Band bottom of a hexagonal array of quantum dots with plane group p3

A particle in the infinite continuum has H = −∇²/(4π²) + V. The cell is spanned by two unit vectors 120° apart. With centres in fractional coordinates, V = −12 in discs of radius 0.15 centred at (0.3, 0.1), (0.8, 0.7) and (0.9, 0.2); and V = 0 elsewhere. Bound its least energy E₀.

Bounds are rounded outwards (lower ones down, upper ones up), and each term in a sum's upper bound is rounded up. Percentage widths come from the printed numbers.

The discs fill f = 3×π×0.15²/(√3/2) ≈ 0.244863 of the cell. So ⟨V⟩ ≈ −2.9384, its variance is σ² ≈ 26.63, and −12 ≤ E₀ ≤ −2.93. Wave vectors are listed in the reciprocal basis, so exp(2πi G·r) is periodic for integers G = (h, j), and |G|² = (4/3)[h² + hj + j²]. The ground state is periodic, and every wave but the constant has kinetic energy t = |G|² ≥ 4/3. Temple's bound fails, since 4/3 − 12 doesn't exceed ⟨V⟩. Capping all those t at 4/3 lowers H to 4/3 + V minus 4/3 times the projector on the constant. So E is a lower bound if 4/3 + V − E is positive, with harmonic mean at least 4/3. At E = −11.03 that mean is 1/(0.244863/(4/3 − 0.97) + 0.755137/(4/3 + 11.03)) ≈ 1.361.

The Fourier coefficients are V(G) = V f F S, where F = 2J₁(x)/x at x = 2π|G| × radius, and S is the mean of exp(−2πi G·r) over the centres. Let w sum |V(G)|² over a set of equivalent G, so that by Parseval the w total σ². Off the constant, H ≥ t − 12, so by the Schur complement any E below −32/3 with Σ w/(t − 12 − E) ≤ ⟨V⟩ − E is a lower bound. Try E = −11.57, with F and w calculated from unrounded values:

G | count | t | x | F | S | w | w/(t − 0.43) ≤
(1, 0) | 6 | 4/3 | 1.09 | 0.859 | 0.270 + 0.196i | 4.248 | 4.703
(1, 1) | 6 | 4 | 1.88 | 0.617 | −0.333 − 0.392i | 5.219 | 1.462
(2, 0) | 6 | 16/3 | 2.18 | 0.514 | −0.436 + 0.709i | 9.477 | 1.933
(1, 2) | 6 | 28/3 | 2.88 | 0.266 | −0.333 − 0.634i | 1.878 | 0.211
(2, 1) | 6 | 28/3 | 2.88 | 0.266 | 0.127 | 0.0593 | 0.007
(3, 0) | 6 | 12 | 3.26 | 0.144 | −0.103 + 0.317i | 0.119 | 0.011
(2, 2) | 6 | 16 | 3.77 | 0.013 | 0.539 | 0.00267 | 0.001
(1, 3) | 6 | 52/3 | 3.92 | −0.019 | −0.333 + 0.392i | 0.00478 | 0.001
(3, 1) | 6 | 52/3 | 3.92 | −0.019 | 0.873 | 0.0137 | 0.001

The remaining 5.61, or 21% of σ², has t ≥ 64/3 and adds at most 0.269. The total, 8.599, is under ⟨V⟩ − E ≥ 8.631, so E₀ ≥ −11.57, which is worse than −11.03.

In real space, cut out a disc of radius 0.229 around each dot, with a free (Neumann) wall, which can only lower the energy. These don't overlap, and H ≥ 0 between them. At E = −8.5 the radial solution J₀(qr) has q ≈ 11.755, no node, and u′/u ≈ −18.89 at r = 0.15. The outer solution, with decay rate 18.32 and no slope at the wall, has the lower value −18.97 there. Joined, they make a positive u with Hu ≥ Eu, so E₀ ≥ −8.5, which is better than −11.03.

Now keep all waves below t = Λ, and write [g] for a function's matrix in them. Schur's bound subtracts ([V²] − [V]²)/(Λ − 12 − E) from [V]. Capping the kinetic energy at Λ replaces [V] by [1/(Λ + V − E)]⁻¹ − Λ + E, since a positive g is at least [1/g]⁻¹. Either way, E is a lower bound if t plus that matrix has no eigenvalue below E.

waves | Λ | Ritz (upper) | Schur | capped | width/(⟨V⟩ − E₀) | time
1 | 4/3 | −2.93 | −13.25 | −11.03 | 150% | 8 ms
7 | 4 | −4.60 | −12.54 | −9.62 | 93% | 6 ms
19 | 28/3 | −7.56 | −10.26 | −8.74 | 22% | 6 ms
73 | 28 | −8.28 | −8.49 | −8.45 | 3.1% | 20 ms
199 | 76 | −8.334 | −8.375 | −8.371 | 0.68% | 0.2 s
595 | 676/3 | −8.3466 | −8.3537 | −8.3535 | 0.13% | 3.2 s

So −8.3535 ≤ E₀ ≤ −8.3466. From 73 waves on, the width falls about as Λ^−1.5. The Ritz state has kinetic energy 2.5, and 91% of its weight in the discs, which fill 24%.

Second-order perturbation theory has Σw/t ≈ 3.186 + 1.305 + 1.777 + 0.201 + 0.006 + 0.010 + 0.0002 + 0.0003 + 0.001, plus at most 0.263. Its energy, in [−9.69, −9.42], is provably too low.

At other strengths:

V scaled by | ⟨V⟩ | capped, one wave | E₀ from 199 waves
−1 | 2.94 | 0.30 | [0.719, 0.726]
0.25 | −0.73 | −2.13 | [−1.208, −1.204]
1 | −2.94 | −11.03 | [−8.371, −8.334]
4 | −11.75 | −47.01 | [−43.24, −43.06]